# What squares of pair operators can't prove: 4 electrons in 6 orbitals of TiH₄

TiH₄, tetrahedral at the metal. Bond lengths in Å: Ti–H2, Ti–H3 1.73. We keep 4 electrons in 6 localized RHF/def2-SVP orbitals, and freeze the other 22. Filled in the mean field: 1 = σ(Ti–H2), 2 = σ(Ti–H3). Empty: 3 = dz²(Ti), 4 = dx²−y²(Ti), 5 = σ*(Ti–H2), 6 = σ*(Ti–H3). Only the repulsion integrals that round to at least 10 millihartree in size are kept, and the mean field of the others is included in h.

H = Σ h_pq E_pq + ½ Σ (pq|rs) (E_pq E_rs − δ_qr E_ps), where E_pq = a†_p↑ a_q↑ + a†_p↓ a_q↓. It is defined by these rounded integrals, in millihartree, with h_pq = h_qp and (pq|rs) = (qp|rs) = (rs|pq). Any others are zero.
h11 = −1478, h22 = −1478, h33 = −1362, h44 = −1362, h55 = −1140, h66 = −1140, h12 = −9, h15 = −17, h16 = 49, h25 = 49, h26 = −17, h35 = 21, h36 = 21, h56 = 135
(11|11) = 534, (11|22) = 238, (11|33) = 359, (11|44) = 359, (11|55) = 411, (11|66) = 304, (22|22) = 534, (22|33) = 359, (22|44) = 359, (22|55) = 304, (22|66) = 411, (33|33) = 635, (33|44) = 580, (33|55) = 474, (33|66) = 474, (44|44) = 635, (44|55) = 474, (44|66) = 474, (55|55) = 462, (55|66) = 386, (66|66) = 462
(15|15) = 111, (26|26) = 111, (34|34) = 28, (35|35) = 14, (36|36) = 14, (45|45) = 14, (46|46) = 14, (56|56) = 21
(11|15) = −85, (11|16) = −19, (11|25) = −15, (11|26) = 51, (11|36) = −11, (11|56) = −17, (22|15) = 51, (22|16) = −15, (22|25) = −19, (22|26) = −85, (22|35) = −11, (22|56) = −17, (33|12) = −16, (33|15) = 106, (33|16) = −34, (33|25) = −34, (33|26) = 106, (33|56) = −67, (44|12) = −13, (44|15) = 106, (44|16) = −27, (44|25) = −27, (44|26) = 106, (44|56) = −56, (55|12) = −11, (55|15) = 26, (55|16) = −29, (55|25) = −21, (55|26) = 74, (55|56) = −42, (66|12) = −11, (66|15) = 74, (66|16) = −21, (66|25) = −29, (66|26) = 26, (66|56) = −42
(15|26) = 25, (15|56) = −25, (16|56) = 10, (25|56) = 10, (26|56) = −25

Proved bounds are rounded outwards, and gaps and percentages come from the printed numbers. Means, estimates and other approximate numbers below are rounded one at a time, so a list of them can miss its exact total in the last digit, and one that shows as zero may just be small.

A lower bound L on the lowest energy E of 4 electrons is proved by writing H − L as a sum of squares |A|² = A†A, plus terms that vanish for 4 electrons. Suppose that each A is a linear combination of annihilators and products of two annihilators, or is the adjoint of one. These are the D and Q conditions on the two-electron density matrix. How high can L be? It can't exceed the mean of H under any linear rule for taking means that gives 1 the mean 1, those vanishing terms the mean 0, and each such square a nonnegative mean, even if no state has those means. The aim is to build such a rule by hand, with as low an energy as possible, and then to find a square of another type that rules it out.

## How pairs couple

The mean-field determinant Φ = |220000⟩ has the energy −2·1478 − 2·1478 + 534 + 534 + 4·238 = −3892. Let P_pp = a_p↓ a_p↑ and P_pq = a_q↓ a_p↑ + a_p↓ a_q↑ remove singlet pairs, and let R_pq = (√2 a_q↑ a_p↑, a_q↓ a_p↑ + a_q↑ a_p↓, √2 a_q↓ a_p↓) remove a triplet pair. Write P12 for P_pq with p = 1 and q = 2, and so on. Each of these operators with p ≠ q is √2 times a normalized one.

H moves a normalized pair from the filled orbitals i, j to the empty orbitals a, b with the amplitude (ia|jb) + (ib|ja) for a singlet and (ia|jb) − (ib|ja) for a triplet, except that each doubly occupied orbital brings a factor 1/√2. Where that factor occurs once, we use 0.7, which keeps the numbers rational and just shrinks that excitation by 1%.

| singlet from | to 33 | to 34 | to 35 | to 36 | to 44 | to 45 | to 46 | to 55 | to 56 | to 66 |
| --- | --- | --- | --- | --- | --- | --- | --- | --- | --- | --- |
| 11 | 0 | 0 | 0 | 0 | 0 | 0 | 0 | 111 | 0 | 0 |
| 12 | 0 | 0 | 0 | 0 | 0 | 0 | 0 | 0 | 25 | 0 |
| 22 | 0 | 0 | 0 | 0 | 0 | 0 | 0 | 0 | 0 | 111 |

| triplet from | to 34 | to 35 | to 36 | to 45 | to 46 | to 56 |
| --- | --- | --- | --- | --- | --- | --- |
| 12 | 0 | 0 | 0 | 0 | 0 | 25 |

## A density matrix that no state has

In a real state, each excitation with the amplitude t has to be paid for with a probability t² of being excited. But pair operators can't tell whether several excitations share the same probability. Choose some filled orbitals and as many empty ones, and let Ω be Φ with all the electrons of the first moved into the second. Match the pairs in the first set one-to-one with those in the second, singlets with singlets and triplets with triplets, and let χ be the sum of those pair excitations of Φ, each with the sign that lowers the energy. Then take means with
ρ = (|Φ⟩⟨Φ| + t |χ⟩⟨Φ| + t |Φ⟩⟨χ| + t² |Ω⟩⟨Ω|)/(1 + t²).
With two or more orbitals in each set, this isn't a positive operator. But if A removes two electrons, with the vectors of coefficients x on the chosen filled pairs and y on the chosen empty ones, then |AΦ| ≥ |x|, |AΩ| ≥ |y| and |⟨Aχ|AΦ⟩| ≤ |x||y|. So the mean of |A|² is at least (|x| − t|y|)²/(1 + t²) ≥ 0. The same holds if A adds two, with x and y exchanged, and operators that add or remove one electron don't see χ at all. With v = −⟨χ|H|Φ⟩, which is the sum of the sizes of the matched amplitudes with each triplet counted three times, and Δ for the energy of Ω above Φ, the mean of H lies (2tv − t²Δ)/(1 + t²) below that in Φ. The best t makes this √(Δ²/4 + v²) − Δ/2. Of the choices that empty just one orbital, the table has only the main ones.

| emptied | filled | v for the best matching | Δ | lowering |
| --- | --- | --- | --- | --- |
| 1 | 5 | 111 | 868 | 14.0 |
| 2 | 6 | 111 | 868 | 14.0 |
| 12 | 34 | 0 | 1978 | 0.0 |
| 12 | 35 | 111 | 1853 | 6.6 |
| 12 | 36 | 111 | 1853 | 6.6 |
| 12 | 45 | 111 | 1853 | 6.6 |
| 12 | 46 | 111 | 1853 | 6.6 |
| 12 | 56 | 111 + 25 + 111 + 3·25 = 322 | 1758 | 57.1 |

The best choice has Ω = |000022⟩ and
χ = (−P55†P11 − 0.5 P56†P12 − P66†P22 − 0.5 R56†·R12) Φ.
The best t is the unrounded lowering divided by v, so take t = 0.18. The mean of H is then −3892 − 58.9608/1.0324 ≤ −3949.1, and no proof from these squares can give a higher L.

For comparison, diagonalizing gives E ≈ −3924.7, and solving the semidefinite program shows that the best such proof gives L ≈ −3960.3 (both computed, not proved). So the true correlation energy is about 32.7, these squares allow 68.3, and ρ accounts for 69% of the difference.

## Looking for a square that it makes negative

The flaw in ρ is that one rare event, Ω, supports many excitations at once. An operator that undoes one electron's excitation can see that, because it meets every pair excitation that this electron is part of. So try squares of A + Σ c B, where A is E_ia, or the spin vector S_ia = ½ a_i† σ a_a with σ the Pauli matrices, and each B is an excitation E_bj or S_bj. Here i and j are among the orbitals that Ω empties, and a and b among those that it fills. Leaving out the factor 1/(1 + t²), the mean of |E_ia|² is 2t², from Ω, that of |E_bj|² is 2, from Φ, and that of E_ia†E_bj is t m, where m = ⟨χ|E_ai E_bj|Φ⟩. Different B have no cross terms. The best coefficients are therefore c = −t m/2, and leave (2 − Σ m²/2) t². For spin vectors, with m = ⟨χ|S_ai·S_bj|Φ⟩, each 2 becomes 1.5.

| A | m | lowest mean, divided by t² |
| --- | --- | --- |
| E15 | −2 with E51, −4 with E62 | −8.00 |
| E26 | −4 with E51, −2 with E62 | −8.00 |

The lowest mean is exactly zero for the other choices of A, which are E16, E25, S15, S16, S25 and S26.

So ρ fails the G condition. Take the square |E15 + 0.18 E51 + 0.36 E62|². Its values in Φ, between Φ and χ, and in Ω are 0.324, −1.8 and 2, so its mean is
(0.324 − 3.6 t + 2 t²)/(1 + t²) ≈ −0.25.
A square can't have a negative mean in any state, so no state, pure or mixed, has the one- and two-electron density matrices of ρ.

## What such squares add to the proof

A square can raise L only if it is negative under every rule that reaches L, and it stays useful in a tight proof only if it is nearly zero in the true ground state. These can pull apart, so beside each of the most negative ones, up to five in all, try the same operators with the coefficients that make it smallest in the ground state. The last column is the rise in the best L when that one square is allowed too (computed, not proved).

| operator to square | mean with ρ | mean in the ground state | rise in L |
| --- | --- | --- | --- |
| E15 + 0.18 E51 + 0.36 E62 | −0.251 | 0.207 | 3.7 |
| E15 + 0.13 E51 + 0.04 E62 | −0.048 | 0.007 | 2.5 |
| E26 + 0.36 E51 + 0.18 E62 | −0.251 | 0.207 | 3.7 |
| E26 + 0.04 E51 + 0.13 E62 | −0.048 | 0.007 | 2.5 |

## Result

It is proved that squares of pair operators alone can't give a bound above −3949.1 for this Hamiltonian, which is about 24 millihartree below the computed E. With all the squares in the last table they would give about −3952.4, and with every square of a one-electron operator (the full G condition) about −3925.4.

# The same method for 6 electrons in 6 orbitals of the molecule NC(N)Cl with its C–N3 bond stretched to 1.55 Å

The molecule CH₅ClN₂ (SMILES NC(N)Cl, with its heavy atoms numbered from the left), with its C–N3 bond stretched from 1.38 to 1.55 Å. Bond lengths in Å: C–Cl 1.99; C–H7 1.09. We keep 6 electrons in 6 localized RHF/6-31G* orbitals, and freeze the other 36. Filled in the mean field: 1 = σ(C–H7), 2 = σ(C–Cl), 3 = σ(C–N3). Empty: 4 = σ*(C–N3), 5 = σ*(C–Cl), 6 = σ*(C–H7). Only the repulsion integrals that round to at least 20 millihartree in size are kept, and the mean field of the others is included in h.

H = Σ h_pq E_pq + ½ Σ (pq|rs) (E_pq E_rs − δ_qr E_ps), where E_pq = a†_p↑ a_q↑ + a†_p↓ a_q↓. It is defined by these rounded integrals, in units of 10 millihartree, with h_pq = h_qp and (pq|rs) = (qp|rs) = (rs|pq). Any others are zero.
h11 = −295, h22 = −251, h33 = −293, h44 = −213, h55 = −220, h66 = −198, h12 = −12, h13 = −12, h14 = −6, h15 = −6, h16 = −31, h23 = −8, h24 = −6, h25 = −35, h26 = −6, h34 = −29, h35 = −1, h36 = −5, h45 = −4, h46 = −2, h56 = −3
(11|11) = 72, (11|22) = 34, (11|33) = 39, (11|44) = 42, (11|55) = 44, (11|66) = 65, (22|22) = 57, (22|33) = 32, (22|44) = 33, (22|55) = 46, (22|66) = 33, (33|33) = 71, (33|44) = 65, (33|55) = 41, (33|66) = 39, (44|44) = 64, (44|55) = 44, (44|66) = 41, (55|55) = 51, (55|66) = 43, (66|66) = 64
(14|14) = 2, (15|15) = 3, (16|16) = 16, (25|25) = 11, (34|34) = 17, (35|35) = 2, (36|36) = 2, (45|45) = 3, (46|46) = 2, (56|56) = 2
(11|16) = 2, (11|25) = 10, (11|26) = 3, (11|34) = 10, (11|35) = −2, (11|36) = 3, (11|45) = −3, (22|12) = 3, (22|15) = 3, (22|16) = 6, (22|23) = 2, (22|25) = −2, (22|34) = 6, (22|35) = 2, (22|45) = 3, (22|56) = 2, (33|13) = 2, (33|14) = 3, (33|16) = 9, (33|24) = 4, (33|25) = 9, (33|34) = −3, (33|56) = −2, (44|14) = 2, (44|16) = 10, (44|24) = 4, (44|25) = 10, (44|34) = −2, (44|56) = −2, (55|12) = 2, (55|16) = 10, (55|25) = 8, (55|34) = 9, (66|25) = 10, (66|26) = 3, (66|34) = 10, (66|36) = 2, (66|45) = −2
(12|15) = 2, (14|46) = 2, (15|56) = 2, (16|25) = 4, (16|34) = 4, (23|34) = 2, (24|25) = 2, (25|34) = 4, (35|45) = 2, (36|46) = 2

A lower bound L on the lowest energy E of 6 electrons is proved by writing H − L as a sum of squares |A|² = A†A, plus terms that vanish for 6 electrons. Suppose that each A is a linear combination of annihilators and products of two annihilators, or is the adjoint of one.

## How pairs couple

The mean-field determinant Φ = |222000⟩ has the energy −2·295 − 2·251 − 2·293 + 72 + 57 + 71 + 4·34 + 4·39 + 4·32 = −1058.

| singlet from | to 44 | to 45 | to 46 | to 55 | to 56 | to 66 |
| --- | --- | --- | --- | --- | --- | --- |
| 11 | 2 | 0 | 0 | 3 | 0 | 16 |
| 12 | 0 | 0 | 0 | 0 | 4 | 0 |
| 13 | 0 | 0 | 4 | 0 | 0 | 0 |
| 22 | 0 | 2.8 | 0 | 11 | 0 | 0 |
| 23 | 0 | 4 | 0 | 0 | 0 | 0 |
| 33 | 17 | 0 | 0 | 2 | 0 | 2 |

| triplet from | to 45 | to 46 | to 56 |
| --- | --- | --- | --- |
| 12 | 0 | 0 | −4 |
| 13 | 0 | −4 | 0 |
| 23 | −4 | 0 | 0 |

## A density matrix that no state has

Of the choices that empty just one orbital, the table has only the main ones.

| emptied | filled | v for the best matching | Δ | lowering |
| --- | --- | --- | --- | --- |
| 1 | 6 | 16 | 178 | 1.43 |
| 2 | 5 | 11 | 122 | 0.98 |
| 3 | 4 | 17 | 165 | 1.73 |
| 12 | 45 | 2 + 11 = 13 | 348 | 0.48 |
| 12 | 46 | 16 | 387 | 0.66 |
| 12 | 56 | 16 + 4 + 11 + 3·4 = 43 | 302 | 6.00 |
| 13 | 45 | 3 + 17 = 20 | 326 | 1.22 |
| 13 | 46 | 16 + 4 + 17 + 3·4 = 49 | 343 | 6.86 |
| 13 | 56 | 16 + 2 = 18 | 354 | 0.91 |
| 23 | 45 | 11 + 4 + 17 + 3·4 = 44 | 293 | 6.46 |
| 23 | 46 | 17 | 398 | 0.72 |
| 23 | 56 | 11 + 2 = 13 | 385 | 0.44 |
| 123 | 456 | 16 + 4 + 4 + 11 + 4 + 17 + 3·4 + 3·4 + 3·4 = 92 | 473 | 17.26 |

The best choice has Ω = |000222⟩ and
χ = (−P66†P11 − 0.5 P56†P12 − 0.5 P46†P13 − P55†P22 − 0.5 P45†P23 − P44†P33 + 0.5 R56†·R12 + 0.5 R46†·R13 + 0.5 R45†·R23) Φ.
The best t is the unrounded lowering divided by v, so take t = 0.19. The mean of H is then −1058 − 17.8847/1.0361 ≤ −1075.26, and no proof from these squares can give a higher L.

For comparison, diagonalizing gives E ≈ −1063.26, and solving the semidefinite program shows that the best such proof gives L ≈ −1076.54 (both computed, not proved). So the true correlation energy is about 5.26, these squares allow 18.54, and ρ accounts for 90% of the difference.

## Looking for a square that it makes negative

| A | m | lowest mean, divided by t² |
| --- | --- | --- |
| E16 | −2 with E61, −4 with E52, −4 with E43 | −16.00 |
| E25 | −4 with E61, −2 with E52, −4 with E43 | −16.00 |
| E34 | −4 with E61, −4 with E52, −2 with E43 | −16.00 |

The lowest mean is exactly zero for the other choices of A, which are E14, E15, E24, E26, E35, E36, S14, S15, S16, S24, S25, S26, S34, S35 and S36.

So ρ fails the G condition. Take the square |E16 + 0.19 E61 + 0.38 E52 + 0.38 E43|². Its values in Φ, between Φ and χ, and in Ω are 0.6498, −3.42 and 2, so its mean is
(0.6498 − 6.84 t + 2 t²)/(1 + t²) ≈ −0.56.
A square can't have a negative mean in any state, so no state, pure or mixed, has the one- and two-electron density matrices of ρ.

## What such squares add to the proof

The last column is the rise in the best L when that one square is allowed too (computed, not proved).

| operator to square | mean with ρ | mean in the ground state | rise in L |
| --- | --- | --- | --- |
| E16 + 0.19 E61 + 0.38 E52 + 0.38 E43 | −0.557 | 0.504 | 1.94 |
| E16 + 0.09 E61 + 0.04 E52 + 0.03 E43 | −0.079 | 0.001 | 2.84 |
| E25 + 0.38 E61 + 0.19 E52 + 0.38 E43 | −0.557 | 0.497 | 1.72 |
| E25 + 0.04 E61 + 0.09 E52 + 0.04 E43 | −0.092 | 0.005 | 0.91 |
| E34 + 0.38 E61 + 0.38 E52 + 0.19 E43 | −0.557 | 0.501 | 1.86 |
| E34 + 0.03 E61 + 0.04 E52 + 0.1 E43 | −0.082 | 0.000 | 3.06 |

## Result

It is proved that squares of pair operators alone can't give a bound above −1075.26 for this Hamiltonian, which is about 120 millihartree below the computed E. With all the squares in the last table they would give about −1070.00, and with every square of a one-electron operator (the full G condition) about −1063.53.

# The same method for 6 electrons in 6 orbitals of the molecule NC(N)Cl with its C–N3 bond stretched to 2.10 Å

The molecule CH₅ClN₂ (SMILES NC(N)Cl, with its heavy atoms numbered from the left), with its C–N3 bond stretched from 1.38 to 2.10 Å. Bond lengths in Å: C–Cl 1.99; C–H7 1.09. We keep 6 electrons in 6 localized RHF/6-31G* orbitals, and freeze the other 36. Filled in the mean field: 1 = σ(C–H7), 2 = σ(C–Cl), 3 = σ(C–N3). Empty: 4 = σ*(C–N3), 5 = σ*(C–Cl), 6 = σ*(C–H7). Only the repulsion integrals that round to at least 20 millihartree in size are kept, and the mean field of the others is included in h.

H = Σ h_pq E_pq + ½ Σ (pq|rs) (E_pq E_rs − δ_qr E_ps), where E_pq = a†_p↑ a_q↑ + a†_p↓ a_q↓. It is defined by these rounded integrals, in units of 10 millihartree, with h_pq = h_qp and (pq|rs) = (qp|rs) = (rs|pq). Any others are zero.
h11 = −287, h22 = −246, h33 = −228, h44 = −202, h55 = −210, h66 = −190, h12 = −13, h13 = −9, h14 = −5, h15 = −7, h16 = −27, h23 = −8, h24 = −4, h25 = −32, h26 = −6, h34 = −36, h36 = −4, h45 = 2, h46 = −5, h56 = −4
(11|11) = 72, (11|22) = 35, (11|33) = 34, (11|44) = 37, (11|55) = 44, (11|66) = 65, (22|22) = 56, (22|33) = 29, (22|44) = 32, (22|55) = 46, (22|66) = 34, (33|33) = 53, (33|44) = 51, (33|55) = 35, (33|66) = 33, (44|44) = 53, (44|55) = 38, (44|66) = 36, (55|55) = 50, (55|66) = 42, (66|66) = 64
(13|13) = 2, (14|14) = 2, (15|15) = 3, (16|16) = 16, (24|24) = 2, (25|25) = 11, (34|34) = 17, (35|35) = 2, (45|45) = 3, (46|46) = 2, (56|56) = 2
(11|16) = 2, (11|25) = 11, (11|26) = 3, (11|34) = 12, (11|35) = −2, (11|36) = 3, (11|45) = −2, (22|12) = 3, (22|15) = 3, (22|16) = 6, (22|23) = 2, (22|24) = −2, (22|25) = −2, (22|34) = 8, (22|35) = 2, (22|45) = 4, (22|56) = 2, (33|13) = 3, (33|14) = 3, (33|16) = 7, (33|24) = 4, (33|25) = 7, (33|34) = −2, (33|45) = −2, (33|56) = −2, (44|13) = 2, (44|14) = 2, (44|16) = 8, (44|24) = 4, (44|25) = 8, (44|45) = −2, (55|12) = 2, (55|16) = 10, (55|23) = 2, (55|25) = 7, (55|34) = 12, (55|46) = −2, (66|23) = 2, (66|25) = 10, (66|26) = 3, (66|34) = 11, (66|35) = −2, (66|36) = 3, (66|45) = −2
(12|15) = 2, (13|14) = 2, (13|16) = 2, (15|56) = 3, (16|25) = 4, (16|34) = 4, (23|34) = 3, (24|25) = 3, (25|34) = 4, (25|45) = −2, (35|45) = 2

A lower bound L on the lowest energy E of 6 electrons is proved by writing H − L as a sum of squares |A|² = A†A, plus terms that vanish for 6 electrons. Suppose that each A is a linear combination of annihilators and products of two annihilators, or is the adjoint of one.

## How pairs couple

The mean-field determinant Φ = |222000⟩ has the energy −2·287 − 2·246 − 2·228 + 72 + 56 + 53 + 4·35 + 4·34 + 4·29 − 2·2 = −953.

| singlet from | to 44 | to 45 | to 46 | to 55 | to 56 | to 66 |
| --- | --- | --- | --- | --- | --- | --- |
| 11 | 2 | 0 | 0 | 3 | 0 | 16 |
| 12 | 0 | 0 | 0 | 0 | 4 | 0 |
| 13 | 0 | 0 | 4 | 0 | 0 | 0 |
| 22 | 2 | 4.2 | 0 | 11 | 0 | 0 |
| 23 | 0 | 4 | 0 | 0 | 0 | 0 |
| 33 | 17 | 0 | 0 | 2 | 0 | 0 |

| triplet from | to 45 | to 46 | to 56 |
| --- | --- | --- | --- |
| 12 | 0 | 0 | −4 |
| 13 | 0 | −4 | 0 |
| 23 | −4 | 0 | 0 |

## A density matrix that no state has

Of the choices that empty just one orbital, the table has only the main ones.

| emptied | filled | v for the best matching | Δ | lowering |
| --- | --- | --- | --- | --- |
| 1 | 6 | 16 | 182 | 1.40 |
| 3 | 4 | 17 | 72 | 3.81 |
| 12 | 45 | 2 + 11 = 13 | 281 | 0.60 |
| 12 | 46 | 16 + 2 = 18 | 325 | 0.99 |
| 12 | 56 | 16 + 4 + 11 + 3·4 = 43 | 296 | 6.12 |
| 13 | 45 | 3 + 17 = 20 | 228 | 1.74 |
| 13 | 46 | 16 + 4 + 17 + 3·4 = 49 | 250 | 9.26 |
| 13 | 56 | 16 + 2 = 18 | 293 | 1.10 |
| 23 | 45 | 11 + 4 + 17 + 3·4 = 44 | 190 | 9.69 |
| 23 | 46 | 17 | 296 | 0.97 |
| 23 | 56 | 11 | 327 | 0.37 |
| 123 | 456 | 16 + 4 + 4 + 11 + 4 + 17 + 3·4 + 3·4 + 3·4 = 92 | 366 | 21.82 |

The best choice has Ω = |000222⟩ and
χ = (−P66†P11 − 0.5 P56†P12 − 0.5 P46†P13 − P55†P22 − 0.5 P45†P23 − P44†P33 + 0.5 R56†·R12 + 0.5 R46†·R13 + 0.5 R45†·R23) Φ.
The best t is the unrounded lowering divided by v, so take t = 0.24. The mean of H is then −953 − 23.0784/1.0576 ≤ −974.82, and no proof from these squares can give a higher L.

For comparison, diagonalizing gives E ≈ −960.49, and solving the semidefinite program shows that the best such proof gives L ≈ −976.61 (both computed, not proved). So the true correlation energy is about 7.49, these squares allow 23.61, and ρ accounts for 89% of the difference.

## Looking for a square that it makes negative

| A | m | lowest mean, divided by t² |
| --- | --- | --- |
| E16 | −2 with E61, −4 with E52, −4 with E43 | −16.00 |
| E25 | −4 with E61, −2 with E52, −4 with E43 | −16.00 |
| E34 | −4 with E61, −4 with E52, −2 with E43 | −16.00 |

The lowest mean is exactly zero for the other choices of A, which are E14, E15, E24, E26, E35, E36, S14, S15, S16, S24, S25, S26, S34, S35 and S36.

So ρ fails the G condition. Take the square |E16 + 0.24 E61 + 0.48 E52 + 0.48 E43|². Its values in Φ, between Φ and χ, and in Ω are 1.0368, −4.32 and 2, so its mean is
(1.0368 − 8.64 t + 2 t²)/(1 + t²) ≈ −0.87.
A square can't have a negative mean in any state, so no state, pure or mixed, has the one- and two-electron density matrices of ρ.

## What such squares add to the proof

The last column is the rise in the best L when that one square is allowed too (computed, not proved).

| operator to square | mean with ρ | mean in the ground state | rise in L |
| --- | --- | --- | --- |
| E16 + 0.24 E61 + 0.48 E52 + 0.48 E43 | −0.871 | 0.836 | 2.61 |
| E16 + 0.08 E61 + 0.04 E52 + 0.03 E43 | −0.074 | 0.001 | 1.41 |
| E25 + 0.48 E61 + 0.24 E52 + 0.48 E43 | −0.871 | 0.812 | 2.76 |
| E25 + 0.04 E61 + 0.1 E52 + 0.04 E43 | −0.102 | 0.004 | 0.61 |
| E34 + 0.48 E61 + 0.48 E52 + 0.24 E43 | −0.871 | 0.794 | 2.90 |
| E34 + 0.03 E61 + 0.04 E52 + 0.22 E43 | −0.122 | 0.003 | 0.61 |

## Result

It is proved that squares of pair operators alone can't give a bound above −974.82 for this Hamiltonian, which is about 143 millihartree below the computed E. With all the squares in the last table they would give about −971.18, and with every square of a one-electron operator (the full G condition) about −960.94.